The 3pπ level of LiHe⁴⁺ at R = 2 bohr

An electron in ℝ³ has H = −½Δ − 3/r_A − 2/r_B in atomic units, with A and B fixed 2 apart. In ξ = (r_A+r_B)/2 and η = (r_B−r_A)/2, 3pπ has axial angular momentum m = 1, one node in ξ and no node in η. We enclose the 3pπ eigenvalue E.

Bounds are rounded outwards (lower ones down, upper ones up). Gaps and percentages come from the printed numbers, unless stated otherwise.

At R = 0 the level is the 3p state of charge 5, at −25/18. At large R, 3pπ becomes A's n = 3 parabolic state with n₁ = 1, n₂ = 0, at −1/2.

With E = −(1/2)p², 2r_Ar_B(H−E) splits into
X = −∂(ξ²−1)∂ + 1/(ξ²−1) + p²(ξ²−1) − 10ξ on ξ > 1 and Y = −∂(1−η²)∂ + 1/(1−η²) + p²(1−η²) − 2η on |η| < 1.
Let α be X's second eigenvalue, and β Y's lowest. Both grow with p, and they cancel at the p of 3pπ. So any p and λ with α ≥ λ ≥ −β prove E ≥ −(1/2)p², and the reverse inequalities prove the reverse.

For a lower bound take p = 1.455 and λ = −3.4, and put ν = 10/2p = 1000/291 and x = 2.91(ξ−1). Expand in Laguerre functions, f = √x e^(−x/2) Σ cₖLₖ⁽¹⁾(x), whose squared norms go as the binomials C(k+1,1). X is the diagonal 5.82(k+1) − ν(ν−1) − 10, plus D†D with D = x d/dx + x/2 − 709/291, minus 1.455/(x+5.82). D†D is a sum of squares that link neighbouring k. The last term is −1/4 plus more squares, since f²x/(x+5.82) is the minimum of (f−d)² + xd²/5.82 over a second series d with coefficients dₖ. Dropping the squares that reach k ≥ 3 can only lower X + 3.4. It leaves a diagonal tail ≥ 8.05 and this form, exact in the proof and rounded here:
−9.403c₀² − 7.165c₁² + 6.712c₂² + (1.936c₀ + 2c₁)² + 2(0.9364c₁ + 3c₂)² + 0.25(c₀ − d₀)² + 0.5(c₁ − d₁)² + 0.75(c₂ − d₂)² + 0.08591(d₀ − d₁)² + 0.2577(d₁ − d₂)².
Gaussian elimination, here and below on the exact form, gives the pivots 0.336 (d₀), −5.59 (c₀), 0.822 (d₁), 1.41 (c₁), 0.906 (d₂), 3.10 (c₂). Each negative one counts an eigenvalue under λ, and with one negative pivot, α ≥ −3.4.

On series Σ (2l+1)uₗPₗ⁽¹⁾(η) of associated Legendre functions, Y − 3.4 has the form Σ C(l+1,2)[(2l+1)(l²+l−5.4)uₗ² + 2(l+2)(uₗ−uₗ₊₁)² + 2.117025(l+2)(l+3)(uₗ−uₗ₊₂)²/(2l+3)]. Dropping the squares that reach l ≥ 5 leaves a tail ≥ 24.6 and this symmetric 4×4 band matrix:
l | diagonal | to l+1 | to l+2 | pivot
1 | 0.8809 | −6 | −5.081 | 0.881
2 | 57.15 | −24 | −18.15 | 16.3
3 | 366.3 | −60 | – | 126
4 | 1392 | – | – | 1247
With no negative pivot, β ≥ 3.4 and E ≥ −(1/2)(1.455)² ≥ −1.059.

For an upper bound keep every square, but set the coefficients with k ≥ 3 or l ≥ 5 to zero, which can only raise α and β. At p = 1.445, λ = −3.45 and ν = 1000/289, X + 3.45 gives
−9.533c₀² − 7.506c₁² + 6.082c₂² + (1.960c₀ + 2c₁)² + 2(0.9602c₁ + 3c₂)² + 3(−0.03979c₂)² + 0.25(c₀ − d₀)² + 0.5(c₁ − d₁)² + 0.75(c₂ − d₂)² + 0.08651(d₀ − d₁)² + 0.2595(d₁ − d₂)² + 0.5190d₂²,
with pivots 0.337 (d₀), −5.63 (c₀), 0.825 (d₁), 1.21 (c₁), 1.42 (d₂), −2.59 (c₂), so α < −3.45. Y − 3.45 gives Σ C(l+1,2)[(2l+1)(l²+l−5.45)uₗ² + 2(l+2)(uₗ−uₗ₊₁)² + 2.088025(l+2)(l+3)(uₗ−uₗ₊₂)²/(2l+3)], which is about −3.0 at (u₁, u₂, u₃, u₄) = (28, 3, 1, 0). So β < 3.45 and E < −1.044.

Keeping N Laguerre and L Legendre terms, and tuning p, gives these bounds on E. The spreads are the distances between the two bounds on α, and on β, at the true p.
N | L | α spread | β spread | lower | upper | gap/(−E) | time
0 | 0 | – | – | −1.72 | none | – | 6 ms
3 | 2 | 0.0002 | 2 | −1.22 | −1.04 | 17% | 9 ms
3 | 4 | 0.0002 | 0.006 | −1.05138 | −1.05091 | 0.045% | 7 ms
3 | 6 | 0.0002 | 2×10⁻⁶ | −1.050930 | −1.050917 | 0.0012% | 9 ms
4 | 6 | 5×10⁻⁶ | 2×10⁻⁶ | −1.05092486 | −1.05092427 | 5.6×10⁻⁵% | 20 ms
5 | 8 | 4×10⁻⁷ | 3×10⁻¹⁰ | −1.050924504 | −1.050924474 | 2.9×10⁻⁶% | 10 ms
The first row, with no squares, solves 8p + 5/p − 25/p² = 10.25. With long cuts but one whole group of squares omitted, the bound is −1.30 without D†D (24% too low), −1.21 without p²(1−η²) (15% too low), −1.20 without 2(1−η) (14% too low) and −1.0572 without the differences of the dₖ (0.60% too low).

Uncertified, the eigenfunctions of X and Y for 3pπ have ⟨ξ⟩ = 2.291, ⟨ξ²⟩ = 6.654, ⟨η⟩ = 0.232 and ⟨η²⟩ = 0.246. So ⟨1/r_A⟩ = (2.291 + 0.232)/(6.654 − 0.246) = 0.394, ⟨1/r_B⟩ = (2.291 − 0.232)/(6.654 − 0.246) = 0.321. Their unrounded values give ⟨−½Δ⟩ = 0.773 and, by the virial theorem, dE/dR = 0.14.

Going through the united atom's n = 3 shell, cuts that reach a gap of 0.01% before rounding give:
level | ξ, η nodes | p | N | L | E
3sσ | 2, 0 | 1.4 | 5 | 5 | [−0.93109, −0.93102]
3pσ | 1, 1 | 1.7 | 3 | 6 | [−1.3873, −1.3872]
3pπ | 1, 0 | 1.4 | 3 | 5 | [−1.0510, −1.0509]
3dσ | 0, 2 | 2.0 | 3 | 7 | [−1.9091, −1.9089]
3dπ | 0, 1 | 1.7 | 3 | 6 | [−1.4216, −1.4215]
3dδ | 0, 0 | 1.5 | 3 | 5 | [−1.1670, −1.1669]
This proves 3dσ < 3dπ < 3pσ < 3dδ < 3pπ < 3sσ.